Density-matrix bounds for HOOH⁺ as the O1–O2 bond stretches, (7e, 7o)

The model geometry is planar C2h, with these bond lengths in Å: O1–O2 1.28; O1–H1, O2–H2 1.00. Angle: H1–O1–O2 106°. Dihedral: H1–O1–O2–H2 180°. From there O1–O2 is set to r = 1.1, 1.28, 1.5, 1.9, 2.2, 2.6 and 3.2 Å, the pieces moving rigidly. At each point H is the Coulomb Hamiltonian of 7 electrons in the 7 natural orbitals of a ²Bg CASSCF/def2-SVP solution, with 5 inner orbitals (2 ag, 1 au, 2 bu) kept full. This finite model is defined by its integrals in double precision, and its lower bounds say nothing about the continuum.

Orbitals at 1.28 Å (C2h labels; main atomic weights):
1 (bu): mixed; O 2p 65%, H 1s 21%
2 (ag): mixed; O 2p 68%, H 1s 26%
3 (ag): σ(O1–O2); O 2p 96%
4 (bg): π*(O1–O2); O 2p 100%
5 (bu): σ*(O1–O2); O 2p 75%, O 2s 18%
6 (ag): σ*(O–H); H 1s 57%, O 2p 21%, non-valence 13%
7 (bu): σ*(O–H); H 1s 66%, O 2p 15%, non-valence 14%

E(r) is H's lowest doublet eigenvalue, in millihartree (mEh) from −150.286 hartree. The correlation energy will mean its depth below Φ, the high-spin determinant of these orbitals with most weight in that state. How do the lower bounds hold up along this path, and what do they prove about its shape?

Energy bounds are rounded outwards (lower ones down, upper ones up). The gaps and percentages that follow come from the printed numbers.

⟨H⟩ is linear in the one- and two-electron density matrices (the moments), so its minimum under conditions that every state obeys is a lower bound, here certified in interval arithmetic. The minimizing moments are called the optimum. With annihilators a, occupations n = a†a and their total N, ⟨B†B⟩ ≥ 0 for any linear combination B of monomials aa (D), a†a† (Q) or a†a (G). For aaa (T1) or a†aa (T2), the three-electron terms cancel in ⟨B†B + BB†⟩ ≥ 0. With S_z = S = 1/2, the sum rules are ⟨X(N↑ − 4)⟩ = ⟨X(N↓ − 3)⟩ = ⟨XS₊⟩ = 0 for X = 1 or a†a.

Full CI gives the trial state Ψ (²Bg), which is numerically exact, so the gaps below are the lower bounds' own slack.
r | natural occupations | weight of Φ | correlation energy | E ≤
1.1 Å | 1.98 1.98 1.98 1.00 0.02 0.02 0.02 | 0.97 | 76.9 | −38.343
1.28 Å | 1.98 1.98 1.96 1.00 0.04 0.02 0.02 | 0.96 | 90.7 | −90.288
1.5 Å | 1.98 1.98 1.91 1.00 0.09 0.02 0.02 | 0.93 | 115 | −56.676
1.9 Å | 1.98 1.98 1.64 1.00 0.36 0.02 0.02 | 0.80 | 186 | 19.388
2.2 Å | 1.98 1.98 1.39 1.00 0.61 0.02 0.02 | 0.68 | 249 | 47.725
2.6 Å | 1.98 1.98 1.18 1.00 0.82 0.02 0.02 | 0.58 | 313 | 65.484
3.2 Å | 1.98 1.98 1.06 1.00 0.94 0.02 0.02 | 0.51 | 367 | 75.627
At 2.6 Å and 3.2 Å, Φ is a poor reference. It may lie well above the Hartree–Fock determinant, which would make the relative gaps there look smaller.

Lower bounds, with each gap as a share of the correlation energy:
r | DQ | DQG | DQG+T1 | DQG+T1+T2
1.1 Å | −214.2 (229%) | −42.77 (5.8%) | −39.277 (1.2%) | −38.428 (0.11%)
1.28 Å | −315 (248%) | −95.17 (5.4%) | −91.591 (1.4%) | −90.462 (0.19%)
1.5 Å | −461 (352%) | −62.72 (5.3%) | −58.69 (1.8%) | −56.909 (0.20%)
1.9 Å | −773 (426%) | 12.48 (3.7%) | 16.87 (1.4%) | 19.243 (0.078%)
2.2 Å | −923 (390%) | 41.51 (2.5%) | 45.939 (0.72%) | 47.659 (0.027%)
2.6 Å | −1059 (359%) | 60.75 (1.5%) | 64.353 (0.36%) | 65.455 (0.0093%)
3.2 Å | −1212 (351%) | 72.19 (0.94%) | 75.141 (0.13%) | 75.614 (0.0035%)
mean seconds | 0.2 | 0.5 | 0.9 | 5.6

Next is the DQG optimum, uncertified. An eigenvalue is the least value of a condition's mean square over B with coefficients of norm 1 (– if above −10⁻⁵).
r | DQG gap | largest difference from Ψ's occupations | T1 eigenvalue | T2 eigenvalue | gap closed by T1
1.1 Å | 4.427 | 0.0019 | −0.0024 | −0.0036 | 79%
1.28 Å | 4.882 | 0.0027 | −0.0034 | −0.0053 | 73%
1.5 Å | 6.044 | 0.0052 | −0.0047 | −0.0073 | 67%
1.9 Å | 6.908 | 0.0044 | −0.0055 | −0.0085 | 64%
2.2 Å | 6.215 | 0.017 | −0.0060 | −0.0098 | 71%
2.6 Å | 4.734 | 0.038 | −0.0068 | −0.0099 | 76%
3.2 Å | 3.437 | 0.044 | −0.0072 | −0.0098 | 86%

At 1.28 Å, Ψ has the leading weights |2221000⟩ 0.961, |2201200⟩ 0.013, |1121011⟩ 0.0077 (digits are occupations of that point's natural orbitals, in order). The DQG optimum violates T1, for example on orbitals 2 [mixed], 3 [σ(O1–O2)] and 5 [σ*(O1–O2)]. Take B₁ = a₅↑a₃↑a₂↓ and B₂ = a₅↑a₃↓a₃↑ (braces are anticommutators).
rounded mean of | Ψ | DQG
{B₁†, B₁} = n₂↓n₃↑n₅↑ + (1−n₂↓)(1−n₃↑)(1−n₅↑) = 1 − n₂↓ − n₃↑ − n₅↑ + n₂↓n₃↑ + n₂↓n₅↑ + n₃↑n₅↑ | 0.0012 | 0.0008
{B₂†, B₂} = n₃↑n₃↓n₅↑ + (1−n₃↑)(1−n₃↓)(1−n₅↑) | 0.0012 | 0.0005
{B₁†, B₂} = −[n₃↑n₅↑ − (1−n₃↑)(1−n₅↑)]a†₂↓a₃↓ = (1 − n₃↑ − n₅↑)a†₂↓a₃↓ | 0.0007 | 0.0017
In the last column the cross term's size exceeds the Cauchy–Schwarz limit √(0.0008×0.0005) = 0.0006. For B = B₁ − B₂, ⟨B†B + BB†⟩ = 0.0008 + 0.0005 − 2×0.0017 = −0.0021, against 0.0010 in Ψ. Alone, this 2×2 block gives E ≥ −95.14, closing 0.6% of the gap.

That optimum also violates T2, for example on orbitals 2 [mixed], 3 [σ(O1–O2)], 5 [σ*(O1–O2)] and 7 [σ*(O–H)]. Take B₁ = a†₃↑a₃↓a₂↓ and B₂ = a†₇↑a₅↓a₃↓.
rounded mean of | Ψ | DQG
{B₁†, B₁} = n₂↓(1−n₃↑)n₃↓ + (1−n₂↓)n₃↑(1−n₃↓) = n₃↑ − n₂↓n₃↑ + n₂↓n₃↓ − n₃↑n₃↓ | 0.0025 | 0.0009
{B₂†, B₂} = n₃↓n₅↓(1−n₇↑) + (1−n₃↓)(1−n₅↓)n₇↑ | 0.0013 | 0.0007
{B₁†, B₂} = −[n₃↓ + (1−n₃↓)]a†₂↓a†₇↑a₅↓a₃↑ = −a†₂↓a†₇↑a₅↓a₃↑ | −0.0004 | −0.0020
In the last column the cross term's size exceeds the Cauchy–Schwarz limit √(0.0009×0.0007) = 0.0008. For B = B₁ + B₂, ⟨B†B + BB†⟩ = 0.0009 + 0.0007 − 2×0.0020 = −0.0024, against 0.0030 in Ψ. Alone, this 2×2 block gains next to nothing.

At 1.9 Å, where the DQG gap is largest in mEh, Ψ has the leading weights |2221000⟩ 0.802, |2201200⟩ 0.172, |1121011⟩ 0.0075. The DQG optimum violates T1, for example on orbitals 1 [mixed] and 6, 7 [σ*(O–H)]. Take B₁ = a₇↓a₇↑a₁↓ and B₂ = a₆↓a₆↑a₁↓.
rounded mean of | Ψ | DQG
{B₁†, B₁} = n₁↓n₇↑n₇↓ + (1−n₁↓)(1−n₇↑)(1−n₇↓) = 1 − n₁↓ − n₇↑ − n₇↓ + n₁↓n₇↑ + n₁↓n₇↓ + n₇↑n₇↓ | 0.0062 | 0.0041
{B₂†, B₂} = n₁↓n₆↑n₆↓ + (1−n₁↓)(1−n₆↑)(1−n₆↓) | 0.0053 | 0.0037
{B₁†, B₂} = [n₁↓ + (1−n₁↓)]a†₇↑a†₇↓a₆↓a₆↑ = a†₇↑a†₇↓a₆↓a₆↑ | 0.0047 | 0.0057
In the last column the cross term's size exceeds the Cauchy–Schwarz limit √(0.0041×0.0037) = 0.0039. For B = B₁ − B₂, ⟨B†B + BB†⟩ = 0.0041 + 0.0037 − 2×0.0057 = −0.0036, against 0.0021 in Ψ. Alone, this 2×2 block gives E ≥ 12.51, closing 0.4% of the gap.

That optimum also violates T2, for example on orbitals 1 [mixed], 3 [σ(O1–O2)], 5 [σ*(O1–O2)] and 6 [σ*(O–H)]. Take B₁ = a†₁↑a₃↓a₃↑ and B₂ = a†₆↓a₅↓a₃↓.
rounded mean of | Ψ | DQG
{B₁†, B₁} = (1−n₁↑)n₃↑n₃↓ + n₁↑(1−n₃↑)(1−n₃↓) = n₁↑ − n₁↑n₃↑ − n₁↑n₃↓ + n₃↑n₃↓ | 0.1820 | 0.1774
{B₂†, B₂} = n₃↓n₅↓(1−n₆↓) + (1−n₃↓)(1−n₅↓)n₆↓ | 0.0015 | 0.0005
{B₁†, B₂} = −[n₃↓ + (1−n₃↓)]a†₃↑a†₆↓a₅↓a₁↑ = −a†₃↑a†₆↓a₅↓a₁↑ | −0.0105 | −0.0194
In the last column the cross term's size exceeds the Cauchy–Schwarz limit √(0.1774×0.0005) = 0.0094. For B = B₁ + 6B₂, ⟨B†B + BB†⟩ = 0.1774 + 36×0.0005 − 12×0.0194 = −0.0374, against 0.1100 in Ψ. Alone, this 2×2 block gains next to nothing.

At 3.2 Å, Ψ has the leading weights |2221000⟩ 0.515, |2201200⟩ 0.460, |1121011⟩ 0.0054. The DQG optimum violates T1, for example on orbitals 3 [σ(O1–O2)], 4 [π*(O1–O2)] and 5 [σ*(O1–O2)]. Take B₁ = a₅↓a₅↑a₄↓ and B₂ = a₄↓a₃↓a₃↑.
rounded mean of | Ψ | DQG
{B₁†, B₁} = n₄↓n₅↑n₅↓ + (1−n₄↓)(1−n₅↑)(1−n₅↓) = 1 − n₄↓ − n₅↑ − n₅↓ + n₄↓n₅↑ + n₄↓n₅↓ + n₅↑n₅↓ | 0.5258 | 0.5272
{B₂†, B₂} = n₃↑n₃↓n₄↓ + (1−n₃↑)(1−n₃↓)(1−n₄↓) | 0.4707 | 0.4405
{B₁†, B₂} = [n₄↓ + (1−n₄↓)]a†₅↑a†₅↓a₃↓a₃↑ = a†₅↑a†₅↓a₃↓a₃↑ | −0.4975 | −0.4856
For B = 6B₁ + 7B₂, the last column gives ⟨B†B + BB†⟩ = 36×0.5272 + 49×0.4405 − 84×0.4856 = −0.2267, against 0.2031 in Ψ. Alone, this 2×2 block, the better of two tried, gives E ≥ 72.47, closing 8.1% of the gap.

One point's lower bound and another's upper bound enclose E(3.2 Å) − E(1.28 Å), which the trial energies put at 165.915.
conditions | at least | at most | width over that
DQG | 72.19 − (−90.288) = 162.478 | 75.627 − (−95.17) = 170.797 | 5.0%
DQG+T1 | 75.141 − (−90.288) = 165.429 | 75.627 − (−91.591) = 167.218 | 1.1%
DQG+T1+T2 | 75.614 − (−90.288) = 165.902 | 75.627 − (−90.462) = 166.089 | 0.11%
DQG proves that 1.28 Å is the lowest of these points in this orbital space, whereas DQ cannot rule out 1.1 Å, 1.5 Å, 1.9 Å, 2.2 Å, 2.6 Å or 3.2 Å.